Choosing N-representability conditions beyond P, Q and G: the valence electrons of CrH₂⁺ with its Cr–H3 bond stretched to 3.10 Å

CrH₂⁺, bent to 120°, with its Cr–H3 bond stretched from 1.65 to 3.10 Å. It lies in the xy plane. Bond lengths in Å: Cr–H2 1.65. We keep 7 electrons in 8 localized ROHF/def2-SVP orbitals of the quartet, and freeze the other 18. Filled in the mean field: 1 = d(Cr), 2 = σ(Cr–H2). Half filled: 3 = dx²−y²(Cr), 4 = d′(Cr), 5 = s(H3). Empty: 6 = sd(Cr), 7 = d′′(Cr), 8 = σ*(Cr–H2).

H = Σ h_pq E_pq + ½ Σ (pq|rs)(E_pq E_rs − δ_qr E_ps), where E_pq = a_p†a_q + b_p†b_q, and a and b annihilate up and down electrons. Our bounds are for this finite model, defined by these rounded integrals, with h_pq = h_qp, (pq|rs) = (qp|rs) = (rs|pq) and all others zero. Repulsion integrals under 8 were replaced by their mean field. All energies are in millihartree.
h11 = −3841, h22 = −2759, h33 = −3889, h44 = −3882, h55 = −1677, h66 = −3110, h77 = −3761, h88 = −2630, h14 = 1, h23 = −2, h25 = 5, h26 = 393, h28 = −271, h35 = −22, h36 = 1, h37 = 10, h38 = −2, h56 = −92, h57 = 51, h58 = −56, h67 = 1, h68 = 724, h78 = −5
(11|11) = 781, (11|22) = 360, (11|33) = 729, (11|44) = 731, (11|55) = 177, (11|66) = 542, (11|77) = 726, (11|88) = 441, (22|22) = 521, (22|33) = 379, (22|44) = 377, (22|55) = 139, (22|66) = 322, (22|77) = 354, (22|88) = 380, (33|33) = 805, (33|44) = 745, (33|55) = 177, (33|66) = 558, (33|77) = 711, (33|88) = 459, (44|44) = 804, (44|55) = 173, (44|66) = 557, (44|77) = 711, (44|88) = 457, (55|55) = 612, (55|66) = 178, (55|77) = 178, (55|88) = 172, (66|66) = 455, (66|77) = 531, (66|88) = 374, (77|77) = 738, (77|88) = 432, (88|88) = 384
(13|13) = 32, (14|14) = 31, (16|16) = 24, (17|17) = 16, (18|18) = 12, (23|23) = 8, (24|24) = 8, (26|26) = 23, (28|28) = 98, (34|34) = 30, (36|36) = 14, (37|37) = 29, (38|38) = 11, (46|46) = 15, (47|47) = 29, (48|48) = 11, (67|67) = 26, (68|68) = 72, (78|78) = 12
(11|26) = −84, (11|28) = 88, (11|35) = 9, (11|56) = 18, (11|57) = −13, (11|58) = 8, (11|68) = −166, (22|25) = −14, (22|26) = −37, (22|28) = −101, (22|56) = 10, (22|58) = 11, (22|68) = −54, (33|26) = −94, (33|28) = 90, (33|35) = 10, (33|56) = 19, (33|57) = −13, (33|58) = 8, (33|67) = −13, (33|68) = −181, (44|26) = −93, (44|28) = 90, (44|35) = 9, (44|37) = −8, (44|56) = 18, (44|57) = −12, (44|58) = 8, (44|67) = 12, (44|68) = −179, (55|25) = 9, (55|28) = 16, (55|56) = −40, (55|57) = 16, (55|58) = −44, (66|26) = −61, (66|28) = 62, (66|56) = 14, (66|57) = −9, (66|68) = −118, (77|26) = −79, (77|28) = 84, (77|35) = 9, (77|56) = 18, (77|57) = −13, (77|58) = 8, (77|68) = −157, (88|26) = −50, (88|28) = −11, (88|56) = 11, (88|58) = 10, (88|68) = −84
(13|47) = 12, (14|37) = −11, (16|18) = −11, (16|34) = 12, (26|28) = −12, (26|68) = 37, (28|68) = −32, (67|78) = −10

How cheaply can we bound the energy E of the lowest quartet to within 3? The variational 2-RDM (two-electron reduced density matrix) lower bound, or bootstrap, is a semidefinite program. Its unknowns are the one- and two-body moments (expectation values), and it minimizes ⟨H⟩ under conditions that the true state meets. The moments that it finds, the minimizer, need not be those of any state. They can be taken real, and averaged over spin rotations and the changes of orbitals' signs that leave H unchanged. For an open shell, averaging over rotations makes the program smaller but the bound weaker. We start with the sum rules ⟨N⟩ = 7, ⟨E_pq N⟩ = 7⟨E_pq⟩ and ⟨S²⟩ = 15/4, and with ⟨O†O⟩ ≥ 0 for every O that removes two electrons (the P condition), adds two (Q) or moves one (G). At each step we try further conditions, going on to larger ones, up to a limit, if none gains much. We shortlist them by their results, and from that list keep the cheapest that meets the target, or else the cheapest that gains at least half as much as the best.

For orbital 1, say, α1 = a1†a1, β1 = b1†b1, α1′ = 1 − α1, n1 = E11, m1 = 2 − n1, q1 = n1 − 1, S1 is its spin, and s1 projects on single occupation. A configuration lists the number of electrons in each orbital. The upper bound comes from a truncated configuration-interaction (CI) trial state, here CI in the configurations 12111010, 10111012, 11111110, 12111100, 12112000, 11111011, 10111111 and 12011110, at −13971.06. Its main configurations, with their weights rounded down, are 12111010 95.9%, 10111012 1.6%, 11111110 1.2%, 12112000 0.40%, 11111011 0.26%, 10111111 0.20%. We build several such states with the help of full CI, which is affordable here, and pick one with a small error. Full CI also guides the search, by showing how much is left to gain. Numbers are computed in floating point unless they are called proved. Proved bounds are rounded outwards. Unproved energies and gains can be off by 1 in their last digit, as we round them so that they add up. Working uses the printed numbers, an expectation value given without working uses the unrounded moments, and a 0 may be a small number rounded.

Step 1. P, Q and G give −13991.59, which leaves a gap of 20.53. We show a few of the moments, rounded, in units of 10⁻³. We mostly pick ones that differ a lot from the trial state's, or that a test below depends on.
moment | meaning | trial state | minimizer
n6 | electrons in sd(Cr) | 17 | 405
q7 | excess electrons in d′′(Cr) | −6 | −144
m2n6 | holes in σ(Cr–H2) times electrons in sd(Cr) | 17 | 245
q1q7 | excess electrons in d(Cr) times excess electrons in d′′(Cr) | 0 | −81
S1·S5 | spin correlation of d(Cr) and s(H3) | −366 | −129
S1·S8 | spin correlation of d(Cr) and σ*(Cr–H2) | 0 | 28
E86 | an electron from sd(Cr) to σ*(Cr–H2) | −14 | −100
Against the trial state, the minimizer changes the terms of H that move no electrons by +87.7. Among the others, it saves most on moving an electron from sd(Cr) to σ*(Cr–H2) (−27.0), then an electron from σ(Cr–H2) to σ*(Cr–H2) (−25.4), then an electron from σ(Cr–H2) to sd(Cr) (−10.6).

Erdahl's T1 condition is ⟨O†O + OO†⟩ ≥ 0 for any sum O of products of three annihilators. The three-body terms cancel. T2 is like T1, but for products of a creator followed by two annihilators. The negative eigenvalues of the whole T1 matrix, over spin orbitals, add up to −2357 in those units, with most weight on products of the orbitals 357 (7%), 258 (5%), 278 (5%) and 135 (4%). Those of T2 add up to −10359, led by 5†35 (3%), 5†57 (2%), 5†37 (2%) and 5†28 (2%).

To find the numbered tests, we scan thousands of simple inequalities at the minimizer, and pick a few that it breaks, favouring short ones with a large estimated gain.

(1) X = −q1 − q7, or 2 less the electrons in d(Cr) and d′′(Cr), takes integer values, so X² ≥ X.
⟨X⟩ = ⟨−q1 − q7⟩ = −(−59) − (−144) = 203
⟨X²⟩ = ⟨2 − s1 − s7 + 2 q1q7⟩ = 2000 − 923 − 834 + 2(−81) = 81
⟨½X(X − 1)⟩ = ½(81) − ½(203) = −61, which is impossible. The trial state gives 0.

(2) This tests a diagonal element of T1 on σ(Cr–H2), sd(Cr) and σ*(Cr–H2), with u = a2a6a8, writing (u,v) for ⟨u†v + vu†⟩.
(u,u) = ⟨α2α6α8 + α2′α6′α8′⟩ = ⟨α2′ − α2′α6 − α2′α8 + α6α8⟩ = 100 − 87 − 54 + 25 = −16, which is impossible. The trial state gives 0.4.

(3) W = S5·S8 − 3 S1·S8 vanishes unless σ*(Cr–H2) has an unpaired electron. If only orbital 5 has one too, W ≥ −¾, and if only 1 has, W ≥ −¾. If both have, W is −½ in the quartet and ½ ± ½√13 in the doublets. So, rounding down, W ≥ −(11/8) s8.
⟨(11/8) s8 + S5·S8 − 3 S1·S8⟩ = (11/8)(48) + (−30) − 3(28) = −48, which is impossible. The trial state gives 6.5.

Braces limit O to some orbitals. Three sets in braces give the orbitals for each of O's three factors. Doublet or quartet limits O to that spin. We can ask that a few orbitals have a positive reduced density matrix, with only the electron numbers and spins that the other orbitals can complete. Its higher moments are new unknowns, shared with any other condition on those orbitals.
A condition's cost is its number of Lagrange multipliers: one for an equation or inequality, and r(r + 1)/2 for each spin block with r rows, which makes 6304 for P, Q and G. Its least eigenvalue is that of its matrix at the current minimizer, in the moments' units, with a row for each distinct product of operators. Its gain is the rise in the bound when we add it and solve again. A density matrix has a row for each allowed state. Higher moments are chosen to make the least eigenvalue as large as possible, even where kept conditions share them.
To search for good orbitals for a type of condition, we estimate the gains of many choices, solve with up to three of the most promising, and list the best. Other candidates may just take the orbitals of a numbered test. In all we solve with 11 conditions, and list 8.
condition | cost | least eigenvalue | gain
(3) alone | 1 | – | 0.13
(1) alone | 1 | – | 1.23
T1 on {2,6,8} | 37 | −19 | 2.48
density matrix of {1,5,8} | 104 | −2.1 | 0.17
density matrices of {2,6,8}, {3,4,5} and {3,5,7} | 312 | −7.7 | 5.76
T2 on {2,6,8} | 423 | −13 | 1.04
quartet T2 on {5,6,7}†{2,5,6,8}{3,5,6,8} | 465 | −34 | 1.28
doublet T2 on {2,3,5,6,7,8}†{3,4,5}{3,4,5} | 1485 | −71 | 1.54
We keep the density matrices of {2,6,8}, {3,4,5} and {3,5,7}, and the gap falls to 14.77.

Step 2.
moment | meaning | trial state | minimizer
q7 | excess electrons in d′′(Cr) | −6 | −130
S1·S5 | spin correlation of d(Cr) and s(H3) | −366 | −105
S4·S8 | spin correlation of d′(Cr) and σ*(Cr–H2) | 0 | 21
E86 | an electron from sd(Cr) to σ*(Cr–H2) | −14 | −88
E62q5 | an electron from σ(Cr–H2) to sd(Cr), times excess electrons in s(H3) | 0 | −39

The negative eigenvalues of T1 add up to −1542, led by 258 (7%), 157 (7%), 278 (7%) and 357 (7%). Those of T2 add up to −7122, led by 5†57 (3%), 5†35 (3%), 5†45 (3%) and 5†28 (2%).

(4) X = −q1 − q3 − q7, or 3 less the electrons in d(Cr), dx²−y²(Cr) and d′′(Cr), takes integer values, so X² ≥ X.
⟨X⟩ = ⟨−q1 − q3 − q7⟩ = −(−57) − (−71) − (−130) = 258
⟨X²⟩ = ⟨3 − s1 − s3 − s7 + 2 q1q3 + 2 q1q7 + 2 q3q7⟩ = 3000 − 932 − 925 − 855 + 2(2) + 2(−57) + 2(3) = 184
⟨½X(X − 1)⟩ = ½(184) − ½(258) = −37, which is impossible. The trial state gives 0.

(5) The spin of d′(Cr) can couple to σ*(Cr–H2) only while that holds one electron, and S4·S8 is −¾ in a singlet and ¼ in a triplet. So S4·S8 ≤ ¼ s8.
⟨¼ s8 − S4·S8⟩ = ¼(41) − 21 = −10.75, which is impossible. The trial state gives 1.1.

(6) This tests the amplitude for moving an electron from σ(Cr–H2) to sd(Cr) with the T1 operators u = a5b5a6, v = a2a5b5 and w = a5b5a8.
(u,u) = ⟨α5β5α6 + α5′β5′α6′⟩ = ⟨1 − α5 − β5 − α6 + α5β5 + α5α6 + β5α6⟩ = 8
(v,v) = ⟨α2α5β5 + α2′α5′β5′⟩ = ⟨α2′ − α2′α5 − α2′β5 + α5β5⟩ = 21
(w,w) = ⟨α5β5α8 + α5′β5′α8′⟩ = ⟨1 − α5 − β5 − α8 + α5β5 + α5α8 + β5α8⟩ = 14
(u,v) = ⟨−a6†a2 + a6†a2α5 + a6†a2β5⟩ = −19
(u,w) = ⟨−a8†a6 + a8†a6α5 + a8†a6β5⟩ = −12
(v,w) = ⟨−a8†a2 + a8†a2α5 + a8†a2β5⟩ = 2
For O = 6u + 4v + 3w, (O,O) = 36(8) + 16(21) + 9(14) + 48(−19) + 36(−12) + 24(2) = −546, which is impossible. The trial state gives 64.

Three-positivity is ⟨O†O⟩ ≥ 0 for every O with terms of degree one and three, with the three-body moments as new unknowns.
We solve with 22 conditions, and list 12. From a long list like this one we also drop some at random, but never the best of all.
condition | cost | least eigenvalue | gain
(5) alone | 1 | – | 0.12
(4) alone | 1 | – | 0.37
T1 on {5}{5}{2,6,8} | 6 | −9.5 | 0.89
(6) with any coefficients | 6 | −9.5 | 0.89
density matrix of {1,3,7} | 104 | −1.5 | 0.79
quartet T1 on {1,2,3,5,6,7,8} | 630 | −32 | 1.22
three-positivity on {1,6,8} | 1094 | −12 | 0.35
quartet T2 on {2,3,5,6,7}†{2,6,7,8}{5,6,7,8} | 1275 | −37 | 1.17
T2 on {3,5,6,7}†{5,8}{2,5,6,8} | 1386 | −39 | 1.75
density matrices of {2,4,6,8} and {2,5,6,7} | 1756 | −1.1 | 3.68
T1 on {2,3,5,6,7,8} | 2695 | −37 | 5.65
quartet T2 on {2,5,6,7,8}†{2,5,6,7,8}{3,5,6,7,8} | 2850 | −49 | 1.58
We keep the density matrices of {2,4,6,8} and {2,5,6,7}, and the gap falls to 11.09.

Step 3. The unit is now 10⁻⁴.
moment | meaning | trial state | minimizer
n6 | electrons in sd(Cr) | 167 | 2546
S1·S5 | spin correlation of d(Cr) and s(H3) | −3663 | −835
S1·S6 | spin correlation of d(Cr) and sd(Cr) | 28 | 576
E86 | an electron from sd(Cr) to σ*(Cr–H2) | −139 | −690
E86q5 | an electron from sd(Cr) to σ*(Cr–H2), times excess electrons in s(H3) | 0 | −222

The negative eigenvalues of T1 add up to −12317, led by 157 (11%), 135 (8%), 357 (6%) and 258 (6%). Those of T2 add up to −58010, led by 5†57 (3%), 5†35 (3%), 5†45 (3%) and 5†17 (2%).

(7) While d(Cr) holds one electron, the other orbitals have spin 1 or 2, to make 3/2 in all. Then S1·S = ½(S² + S1² − (S − S1)²) is 5/4 or −¾. So S1·S ≤ (5/4) s1.
⟨S1·S⟩ = ⟨¾ s1 + S1·S2 + S1·S3 + S1·S4 + S1·S5 + S1·S6 + S1·S7 + S1·S8⟩ = ¾(9509) + (−146) + 2277 + 2297 + (−835) + 576 + 2058 + 193 ≈ 13552
⟨(5/4) s1 − S1·S⟩ = (5/4)(9509) − 13552 ≈ −1666, which is impossible. The trial state gives 1183. Mixing in 1666/2849 ≈ 58% of the trial state would repair it, so alone it can close at most that much of the gap.

(8) This tests the amplitude for moving an electron from sd(Cr) to σ*(Cr–H2) with the T1 operators u = a5b5a6, v = a5b5a8 and w = a2a5b5.
(u,u) = ⟨α5β5α6 + α5′β5′α6′⟩ = ⟨1 − α5 − β5 − α6 + α5β5 + α5α6 + β5α6⟩ = 61
(v,v) = ⟨α5β5α8 + α5′β5′α8′⟩ = ⟨1 − α5 − β5 − α8 + α5β5 + α5α8 + β5α8⟩ = 88
(w,w) = ⟨α2α5β5 + α2′α5′β5′⟩ = ⟨α2′ − α2′α5 − α2′β5 + α5β5⟩ = 194
(u,v) = ⟨−a8†a6 + a8†a6α5 + a8†a6β5⟩ = −111
(u,w) = ⟨−a6†a2 + a6†a2α5 + a6†a2β5⟩ = −87
(v,w) = ⟨−a8†a2 + a8†a2α5 + a8†a2β5⟩ = 26
For O = 3u + 2v + w, (O,O) = 9(61) + 4(88) + 194 + 12(−111) + 6(−87) + 4(26) = −655, which is impossible. The trial state gives 40.

We solve with 9 conditions, and list 8.
condition | cost | least eigenvalue | gain
(8) alone | 1 | – | 0.48
(7) alone | 1 | – | 0.14
(8) with any coefficients | 6 | −48 | 0.50
(7) for every choice of orbitals | 8 | – | 0.14
density matrices of {1,3,5}, {1,6,8}, {2,3,8} and {3,6,8} | 416 | −84 | 1.67
T2 on {2,3,6,8} | 2380 | −179 | 0.56
quartet T2 on {2,3,5,6,7,8}†{5,7,8}{2,3,6,7,8} | 2628 | −198 | 0.97
T1 on {2,3,5,6,7,8} | 2695 | −268 | 3.66
We keep T1 on {2,3,5,6,7,8}, and the gap falls to 7.43.

Step 4.
moment | meaning | trial state | minimizer
n6 | electrons in sd(Cr) | 167 | 1978
q7 | excess electrons in d′′(Cr) | −56 | −766
S1·S5 | spin correlation of d(Cr) and s(H3) | −3663 | −1143
S1·S8 | spin correlation of d(Cr) and σ*(Cr–H2) | 0 | 140
E86 | an electron from sd(Cr) to σ*(Cr–H2) | −139 | −579
Against the trial state, the minimizer changes the terms of H that move no electrons by +43.5. Among the others, it saves most on moving an electron from sd(Cr) to σ*(Cr–H2) (−16.3), then an electron from σ(Cr–H2) to σ*(Cr–H2) (−8.3), then an electron from s(H3) to sd(Cr) (−5.9).

The negative eigenvalues of T1 add up to −7497, led by 157 (17%), 135 (10%), 145 (9%) and 457 (4%). Those of T2 add up to −40908, led by 5†57 (4%), 5†45 (4%), 5†35 (3%) and 5†17 (3%).

(9) X = α1 + β1 + α7 + β7 − β8 − 1 takes integer values, so X(X − 1) ≥ 0.
⟨½X(X − 1)⟩ = ⟨1 − α1 − β1 − α7 − β7 + 2 β8 + α1β1 + α1α7 + β1α7 + α1β7 + β1β7 − α1β8 − β1β8 + α7β7 − α7β8 − β7β8⟩ = 10000 − 4879 − 4879 − 4617 − 4617 + 2(354) + 33 + 2906 + 1453 + 1453 + 2906 − 160 − 253 + 51 − 137 − 153 = −185, which is impossible. The trial state gives 0.

(10) The spin of d(Cr) can couple to σ*(Cr–H2) only while that holds one electron. So S1·S8 ≤ ¼ s8.
⟨¼ s8 − S1·S8⟩ = ¼(248) − 140 = −78, which is impossible. The trial state gives 12.1.

T2′ extends T2 by letting each of its two squares add its own single annihilators, on any of the same orbitals, to O.
We solve with 21 conditions, and list 12.
condition | cost | least eigenvalue | gain
(10) alone | 1 | – | 0.06
(9) alone | 1 | – | 0.19
doublet T2 on {6,8}†{1}{6,8} | 36 | −123 | 0.29
(9) for every choice of orbitals | 168 | – | 0.19
density matrices of {1,3,5}, {1,6,8}, {2,3,8} and {3,6,8} | 416 | −63 | 1.13
quartet T1 on {1,2,3,4,5,6,7} | 630 | −15 | 0.00
density matrix of {1,5,6,8} | 878 | −4.2 | 1.01
three-positivity on {1,6,8} | 1094 | −86 | 0.39
T2′ on {1,5,6,8} | 2928 | −133 | 0.36
doublet T2 on {1,3,4,5,7}†{1,3,5,7}{1,3,5,6,7} | 7260 | −1158 | 0.51
all of T1 | 15792 | −863 | 1.20
T2′ on {1,3,4,5,6,7}†{1,3,5,7}{1,3,4,5,6} | 23271 | −1688 | 1.60
We keep the density matrices of {1,3,5}, {1,6,8}, {2,3,8} and {3,6,8}, and the gap falls to 6.30.

Step 5.
moment | meaning | trial state | minimizer
n6 | electrons in sd(Cr) | 167 | 1837
q7 | excess electrons in d′′(Cr) | −56 | −738
q1q7 | excess electrons in d(Cr) times excess electrons in d′′(Cr) | 0 | −220
S5·S6 | spin correlation of s(H3) and sd(Cr) | −38 | −606
E86 | an electron from sd(Cr) to σ*(Cr–H2) | −139 | −519

The negative eigenvalues of T1 add up to −5632, led by 157 (15%), 457 (14%), 115 (8%) and 445 (8%). Those of T2 add up to −35937, led by 5†57 (5%), 5†15 (4%), 5†45 (3%) and 5†35 (3%).

(11) X = −q1 − q4 − q7, or 3 less the electrons in d(Cr), d′(Cr) and d′′(Cr), takes integer values, so X² ≥ X.
⟨X⟩ = ⟨−q1 − q4 − q7⟩ = −(−236) − (−232) − (−738) = 1206
⟨X²⟩ = ⟨3 − s1 − s4 − s7 + 2 q1q4 + 2 q1q7 + 2 q4q7⟩ = 30000 − 9716 − 9750 − 9153 + 2(64) + 2(−220) + 2(−28) = 1013
⟨½X(X − 1)⟩ = ½(1013) − ½(1206) = −96.5, which is impossible. The trial state gives 0.

condition | cost | least eigenvalue | gain
(11) for every choice of orbitals | 56 | – | 0.12
density matrix of {1,4,7} | 104 | −5.0 | 0.17
T2 on {1,3,4,6,7} | 9150 | −135 | 0.66
quartet T2 on {1,3,5,6,8}†{1,3,4,5,6,7,8}{2,3,4,5,6,7,8} | 9870 | −204 | 0.13
all of T1 | 15792 | −843 | 0.47
doublet T2 on {1,3,4,6,7,8}†{3,4,7}{1,2,3,4,6,8} | 18528 | −139 | 0.69
doublet T2 on {1,3,4,6,7,8}†{1,3,4,5,6,7}{1,3,4,5,6,7} | 23436 | −830 | 1.05
T2 on {1,3,4,6,7,8}†{1,3,4,5}{1,2,4,5,6,7,8} | 48681 | −750 | 1.17
We keep T2 on {1,3,4,6,7}, and the gap falls to 5.64.

Step 6.
moment | meaning | trial state | minimizer
n6 | electrons in sd(Cr) | 167 | 1391
S5·S6 | spin correlation of s(H3) and sd(Cr) | −38 | −472
S5·S7 | spin correlation of s(H3) and d′′(Cr) | −3878 | −4679
E82 | an electron from σ(Cr–H2) to σ*(Cr–H2) | 553 | 724
E86 | an electron from sd(Cr) to σ*(Cr–H2) | −139 | −414

The negative eigenvalues of T1 add up to −4359, led by 157 (10%), 457 (9%), 115 (6%) and 135 (5%). Those of T2 add up to −21561, led by 5†57 (3%), 4†57 (2%), 5†17 (2%) and 5†47 (2%).

(12) While s(H3) holds one electron, the other orbitals have spin 1 or 2, to make 3/2 in all. Then S5·S = ½(S² + S5² − (S − S5)²) is 5/4 or −¾. So S5·S ≥ −¾ s5.
⟨S5·S⟩ = ⟨¾ s5 + S1·S5 + S2·S5 + S3·S5 + S4·S5 + S5·S6 + S5·S7 + S5·S8⟩ = ¾(9717) + (−2826) + 20 + (−3672) + (−3183) + (−472) + (−4679) + (−61) ≈ −7585
⟨¾ s5 + S5·S⟩ = ¾(9717) + (−7585) ≈ −297, which is impossible. The trial state gives 10.9.

condition | cost | least eigenvalue | gain
(12) alone | 1 | – | 0.03
(12) for every choice of orbitals | 8 | – | 0.03
quartet T1 | 1596 | −3.2 | 0.00
quartet T2 on {2,3,5,6,7,8}†{1,3,4,5,6,7,8}{2,3,4,5,6,7,8} | 14196 | −87 | 0.19
T2 on {2,3,5,6,7,8} | 27531 | −94 | 1.15
We keep T2 on {2,3,5,6,7,8}, and the gap falls to 4.49.

Step 7.
moment | meaning | trial state | minimizer
n6 | electrons in sd(Cr) | 167 | 1143
q1q7 | excess electrons in d(Cr) times excess electrons in d′′(Cr) | 0 | −83
S5·S6 | spin correlation of s(H3) and sd(Cr) | −38 | −458
E86 | an electron from sd(Cr) to σ*(Cr–H2) | −139 | −364
E75q1 | an electron from s(H3) to d′′(Cr), times excess electrons in d(Cr) | 0 | 274
Against the trial state, the minimizer changes the terms of H that move no electrons by +25.1. Among the others, it saves most on moving an electron from sd(Cr) to σ*(Cr–H2) (−7.2), then an electron from σ(Cr–H2) to σ*(Cr–H2) (−5.1), then an electron from s(H3) to sd(Cr) (−4.2).

The negative eigenvalues of T1 add up to −4751, led by 157 (10%), 457 (8%), 115 (8%) and 135 (6%). Those of T2 add up to −21090, led by 5†57 (3%), 5†17 (3%), 5†45 (2%) and 4†57 (2%).

(13) This tests the amplitude for moving an electron from s(H3) to d′′(Cr) with the T1 operators u = a1b1a5 and v = a1b1a7.
(u,u) = ⟨α1β1α5 + α1′β1′α5′⟩ = ⟨1 − α1 − β1 − α5 + α1β1 + α1α5 + β1α5⟩ = 10000 − 4943 − 4943 − 5062 + 19 + 1536 + 3466 = 73
(v,v) = ⟨α1β1α7 + α1′β1′α7′⟩ = ⟨1 − α1 − β1 − α7 + α1β1 + α1α7 + β1α7⟩ = 10000 − 4943 − 4943 − 4708 + 19 + 3073 + 1537 = 35
(u,v) = ⟨−a7†a5 + a7†a5α1 + a7†a5β1⟩ = −(−684) + (−369) + (−178) = 137
For O = u − v, (O,O) = 73 + 35 − 2(137) = −166, which is impossible. The trial state gives 0.

condition | cost | least eigenvalue | gain
T1 on {1,5,7} | 37 | −86 | 0.01
(13) for every choice of orbitals | 168 | – | 0.01
quartet T2 on {2,3,5,6,7,8}†{1,3,4,5,6,7,8}{2,3,4,5,6,7,8} | 14196 | −161 | 0.00
three-positivity on {2,5,6,7,8} | 21330 | −24 | 1.54
quartet T2 | 25200 | −175 | 0.02
T2 on {1,3,5,6,7,8}†{1,4,5,7}{1,3,4,5,6,7,8} | 34806 | −765 | 0.18
The last addition has cut the gain of quartet T2 on {2,3,5,6,7,8}†{1,3,4,5,6,7,8}{2,3,4,5,6,7,8} from 0.19 to 0.00. We keep three-positivity on {2,5,6,7,8}, and the gap falls to 2.95.

These seven additions cost 63190, and meet the target. Leaving out each addition in turn would lose 0.45, 0.61, 0.14, 0.75, 0.12, 0.09 and 1.54. For comparison, P, Q and G would leave 7.97 with all of T1 at a cost of 15792, or 2.61 with all of T2′ at a cost of 164856.

For the member of the multiplet with Sz = S, which S₊ annihilates, instead of the average over rotations, P, Q and G alone would cost 18200 and leave an energy gap of 9.09.

For the conditions that we kept, the Lagrange multipliers write H as a constant plus terms with nonnegative expectation values (a sum-of-squares certificate, too long to print). Rounding them and the trial state, checking in exact arithmetic and rounding the result outwards proves −13974.02 ≤ E ≤ −13971.06.
Evaluating the certificate in the trial state shows where the remaining gap is, rounded so as to add up: 0.15 in P, 0.01 in Q, 0.21 in G, 0.21 in the density matrices of {2,6,8}, {3,4,5} and {3,5,7}, 0.34 in the density matrices of {2,4,6,8} and {2,5,6,7}, 0.51 in T1 on {2,3,5,6,7,8}, 0.20 in the density matrices of {1,3,5}, {1,6,8}, {2,3,8} and {3,6,8}, 0.07 in T2 on {1,3,4,6,7}, 0.49 in T2 on {2,3,5,6,7,8} and 0.76 in three-positivity on {2,5,6,7,8}. Full CI gives −13972.99, so 1.93 of the gap is the trial state's own error.